Ground state of 5 logarithmic charges on the interval (0, 1) beside 2 fixed charges

5 classical unit charges move on the interval (0, 1), with the pair energy −ln|x − x′|. Each also has the energy U(x) = −2 ln|x| − 2 ln|x − 1|, from a charge 2 fixed at 0 and a charge 2 fixed at 1. Find the lowest energy E₀, and how close small clusters come to it from below.

Bounds are rounded outwards (lower ones down, upper ones up). Gaps come from the printed bounds.

With the order fixed, every term is convex, so the energy lies above its tangent plane and a stationary point is that sector's minimum. Following Stieltjes, let y = Π(x − x_i). The force on x_i from the other mobile charges is y″/(2y′), and must equal U′ = −2/x − 2/(x − 1). So (x² − x)y″ + (8x − 4)y′ vanishes at all 5 zeros of y, and is a multiple of y. The leading power fixes the factor as 60.

The operator acts as x ↦ 8x − 4, x² ↦ 18x² − 10x, x³ ↦ 30x³ − 18x², x⁴ ↦ 44x⁴ − 28x³, x⁵ ↦ 60x⁵ − 40x⁴. Matching powers from the top, each coefficient is the one before times −5/2, −14/15, −3/7, −5/26, −1/15, so y is proportional to the shifted Jacobi polynomial 78x⁵ − 195x⁴ + 182x³ − 78x² + 15x − 1, with zeros at 0.14, 0.307, 0.5, 0.693, 0.86.

The energy needs only symmetric functions. The discriminant Π(x_i − x_j)² is 2⁻⁸·3⁻⁴·13⁻⁵, while |y(0)| = 2⁻¹·3⁻¹·13⁻¹ and |y(1)| = 2⁻¹·3⁻¹·13⁻¹. So
E₀ = 8 ln 2 + 6 ln 3 + 6.5 ln 13,
which lies between 28.809021 and 28.809022.

Cluster bounds, for comparison. Averaging over all subsets of m charges, E is 20/(m(m − 1)) times the mean energy of a subset in the weaker field tU, with t = (m − 1)/4. The same equation gives a subset's minimum. The last column is the gap per pair, relative to the unit coupling.
m | t | polynomial | best positions | minimum | factor | lower bound | gap
2 | 1/4 | 6x² − 6x + 1 | 0.211, 0.789 | 2.34107 | 10 | 23.410 | 54%
3 | 1/2 | 14x³ − 21x² + 9x − 1 | 0.173, 0.5, 0.827 | 7.93536 | 10/3 | 26.451 | 24%
4 | 3/4 | 33x⁴ − 66x³ + 45x² − 12x + 1 | 0.153, 0.375, 0.625, 0.847 | 16.74588 | 5/3 | 27.909 | 9.0%